A two-electron ZnSe quantum dot in a magnetic field

Two electrons move in a continuous plane with ħω₀ = 2 meV of parabolic confinement and a perpendicular field of 5 T. ZnSe is modelled by one band with m* = 0.16, dielectric constant 9 and |g*| = 1.1, taking 1 hartree = 27211.4 meV and μ_B = 0.057884 meV/T as exact. Is the ground state a singlet or a triplet?

Bounds on ε, on energies and on the fields at which levels change order are rounded outwards (lower ones down, upper ones up). Percentages come from the printed bounds.

In meV, ½ħω_c = 0.057884 × 5/0.16 = 1.80888, ħω = √(2² + 1.80888²) = 2.69667, and the effective hartree is 27211.4 × 0.16/9² = 53.7509. So the relative motion is p² + r²/4 + λ/r with λ = √(53.7509/2.69667) = 4.46456. If λ/r raises its lowest level of angular momentum m by ε, the energy is 2.69667(2 + m + ε) − 1.80888m, less 1.1 × 0.057884 × 5 = 0.31836 for the triplets of odd m. Only m ≥ 0 can win.

In the free state, Bazley gives ε ≥ min(λ/⟨r⟩, 2), and first order ε ≤ λ⟨r⟩/(2m + 1). The tangent 1/r ≥ 3/2a − r²/2a³ leaves an oscillator.
m | ⟨r⟩ | Bazley | a | tangent | first order
0 | √(π/2) | 2.000 | 2.2 | 3.0440 + 1(√0.1614 − 1), so 2.445 | 5.596
1 | (3/2)√(π/2) | 2.000 | 2.5 | 2.6787 + 2(√0.4285 − 1), so 1.987 | 2.798
2 | (15/8)√(π/2) | 1.899 | 2.8 | 2.3917 + 3(√0.5932 − 1), so 1.702 | 2.099
3 | (35/16)√(π/2) | 1.628 | 3.1 | 2.1603 + 4(√0.7003 − 1), so 1.507 | 1.749
4 | (315/128)√(π/2) | 1.447 | 3.4 | 1.9697 + 5(√0.7728 − 1), so 1.365 | 1.531

Now let f be that state times n powers of r. Rayleigh–Ritz gives upper bounds, and the inner projection λ/r ≥ λ|g⟩⟨g|r|g⟩⁻¹⟨g|, on the functions g = (free Hamiltonian − energy)f, gives lower ones.
m | at λ = 0 | simple bounds | n = 8
0 | 5.393 | [11.986, 20.484] | [13.69184, 13.69185]
1 | 5.963 | [11.356, 13.509] | [12.24532, 12.24533]
2 | 7.169 | [12.289, 12.830] | [12.32376, 12.32377]
3 | 7.738 | [12.128, 12.455] | [12.18737, 12.18738]
4 | 8.945 | [12.846, 13.074] | [12.90671, 12.90672]
The tangent at a = 3.6 puts m = 5 above 12.899 even with the Zeeman term, and rises by about 0.62 for each further m. So the ground state is the m = 3 triplet, with the m = 2 singlet 0.13638 to 0.13640 meV higher. Of the listed m, the simple bounds would leave m = 0, 1, 2 and 3 open.

The first five m have these energies at other fields, where a higher m may lie lower.
B (T) | ħω | λ | m = 0 | m = 1 | m = 2 | m = 3 | m = 4
0 | √(4 + 0²) = 2.000 | 5.184 | [10.835, 10.836] | [11.291, 11.292] | [12.382, 12.383] | [13.798, 13.799] | [15.391, 15.392]
1.25 | √(4 + 0.45222²) = 2.0505 | 5.120 | [11.047, 11.048] | [10.987, 10.988] | [11.739, 11.740] | [12.665, 12.666] | [13.929, 13.930]
2.5 | √(4 + 0.9044²) = 2.195 | 4.949 | [11.651, 11.652] | [11.104, 11.105] | [11.581, 11.582] | [12.093, 12.094] | [13.112, 13.113]
7.5 | √(4 + 2.713²) = 3.371 | 3.993 | [16.328, 16.329] | [14.055, 14.056] | [13.870, 13.871] | [13.238, 13.239] | [13.819, 13.820]
10 | √(4 + 3.618²) = 4.134 | 3.606 | [19.202, 19.203] | [16.152, 16.153] | [15.785, 15.786] | [14.745, 14.746] | [15.273, 15.274]
15 | √(4 + 5.4266²) = 5.7834 | 3.049 | [25.130, 25.131] | [20.629, 20.630] | [20.036, 20.037] | [18.312, 18.313] | [18.868, 18.869]

These selected pairs of levels provably change order:
m | n | between (T) | width/upper end | time
0 and 1 | 2 | not resolved | – | –
0 and 1 | 3 | 1.044 and 1.127 | 7.4% | 0.25 s
0 and 1 | 4 | 1.09986 and 1.10013 | 0.025% | 0.22 s
0 and 1 | 6 | 1.09997 and 1.09998 | 0.00091% | 0.18 s
1 and 3 | 8 | 4.83638 and 4.83640 | 0.00041% | 0.26 s
1 and 2 | 8 | 5.64784 and 5.64785 | 0.00018% | 0.28 s